Four spinless fermions in a harmonic trap with a barrier, in one dimension

Four spinless fermions (ħ = m = 1) move in the continuum on the whole line, in the potential v(x) = 0.25x² + 2 exp(−(x − 0.5)²). They have the softened dipolar repulsion w(r) = 2/(r² + 1)^(3/2). E is the lowest level, and E′ the second level.

Bounds, including those on v, orbital energies and Onsager's cost, are rounded outwards (lower ones down, upper ones up). Gaps come from the printed numbers.

Cutting the line at ±7 with Neumann conditions can only lower E, and v ≥ 12.250 outside. With one, two, three or four particles out there, their repulsion dropped and the rest bounded as below, the energy is at least 5.699 + 12.250 = 17.949, 2.960 + 2 × 12.250 = 27.460, 1.061 + 3 × 12.250 = 37.811 or 4 × 12.250 = 49.000. So a lower bound for |x| < 7 holds on the whole line, up to 17.949.

Inside the cuts, orbitals 1 to 6 have energies of at least 1.061, 1.774, 2.211, 2.930, 3.516, 4.212. Dropping w gives E ≥ 1.061 + 1.774 + 2.211 + 2.930 = 7.976.

Onsager: w is positive definite, so the four particles with countercharges 0.8, 0.9, 0.8 and 0.7 at −2.5, −1, 1 and 2.75 have energy ≥ 0, self-terms included. In place of their repulsion, v gains 0.8w(|x + 2.5|) + 0.9w(|x + 1|) + 0.8w(|x − 1|) + 0.7w(|x − 2.75|), at a cost of ½(4 + 0.8² + 0.9² + 0.8² + 0.7²)w(0) + 0.72w(1.5) + 0.56w(1.75) + 0.72w(2) + 0.64w(3.5) + 0.63w(3.75) + 0.56w(5.25) ≤ 7.147. The new levels inside the cuts give E ≥ 2.960 + 3.349 + 3.823 + 4.409 − 7.147 = 7.394, worse than dropping w.

A preliminary trial state gives E ≤ 9.4. Bazley's inequality w ≥ P[P(w + c)⁻¹P]⁻¹P − c holds for any projection P and shift c > 0. If P keeps the orbital products with energy under the cutoff 9.4 + 6c, all others stay at or above 9.4, and a finite matrix gives the bound. Projected singly, the pairs in the orbitals (1,2,3,4), even or odd under exchange, would trade means for harmonic means:
pair | number | ⟨w⟩ | 1/⟨1/(w + 0.05)⟩ − 0.05
(1,2) odd | 1 | 0.230 − 0.073 ≈ 0.157 | 0.078
(1,3) odd | 1 | 0.668 − 0.269 ≈ 0.399 | 0.177
(1,4) odd | 1 | 0.384 − 0.101 ≈ 0.283 | 0.106
(2,3) odd | 1 | 0.379 − 0.208 ≈ 0.171 | 0.063
(2,4) odd | 1 | 0.536 − 0.224 ≈ 0.312 | 0.107
(3,4) odd | 1 | 0.442 − 0.197 ≈ 0.245 | 0.062
First order is about 7.976 + 0.157 + 0.399 + 0.283 + 0.171 + 0.312 + 0.245 ≈ 9.543. The cutoff 9.7 keeps four states and gives 8.953. The best trial state's main configurations in the first eight orbitals have these uncertified weights.
orbitals | energy | in that matrix's lowest state | in the best trial state
(1,2,3,4) | 1.061 + 1.774 + 2.211 + 2.930 = 7.976 | 0.9765 | 0.9079
(1,2,4,5) | 1.061 + 1.774 + 2.930 + 3.516 = 9.281 | 0.0149 | 0.0473
(1,2,3,6) | 1.061 + 1.774 + 2.211 + 4.212 = 9.258 | 0.0075 | 0.0271
(1,2,3,5) | 1.061 + 1.774 + 2.211 + 3.516 = 8.562 | 0.0011 | 0.0076
(1,3,4,6) | 1.061 + 2.211 + 2.930 + 4.212 = 10.414 | left out | 0.0012
(2,3,4,5) | 1.774 + 2.211 + 2.930 + 3.516 = 10.431 | left out | 0.0011
(1,4,5,6) | 1.061 + 2.930 + 3.516 + 4.212 = 11.719 | left out | 0.0011
all others | – | under 0.0005 | 0.0067

Rayleigh–Ritz with walls at ±7 gives upper bounds, and gaps are relative to w's effect, 1.42.
c | cutoff | Neumann states | lower | upper | gap | time
0.05 | 9.7 | 4 | 8.95 | 9.43 | 34% | 60 ms
0.2 | 10.6 | 10 | 9.21 | 9.43 | 15% | 60 ms
0.5 | 12.4 | 31 | 9.323 | 9.406 | 5.8% | 80 ms
1 | 15.4 | 119 | 9.374 | 9.395 | 1.5% | 0.14 s
2 | 21.4 | 702 | 9.3891 | 9.3914 | 0.16% | 0.59 s
So 9.3891 ≤ E ≤ 9.3914. The trial state has ⟨Σw⟩ ≈ 1.28 and largest natural occupations 0.999, 0.999, 0.995, 0.994.

The same method encloses the other states.
state | bound without w (inside the cuts) | main orbitals and weight | lower | upper | minus E
second level | 8.562 | (1,2,3,5), 91% | 9.9903 | 9.9928 | [0.5989, 0.6037]
third level | 9.258 | (1,2,4,5), 64% | 10.6687 | 10.6712 | [1.2773, 1.2821]

Other repulsions give:
w | E | E′ − E
0.2/(r² + 1)^(3/2) | [8.13295, 8.13305] | [0.58638, 0.58658]
0.5/(r² + 1)^(3/2) | [8.35889, 8.35930] | [0.58767, 0.58852]
1/(r² + 1)^(3/2) | [8.7198, 8.7210] | [0.5903, 0.5928]
3/(r² + 1)^(3/2) | [9.9933, 10.0002] | [0.6067, 0.6212]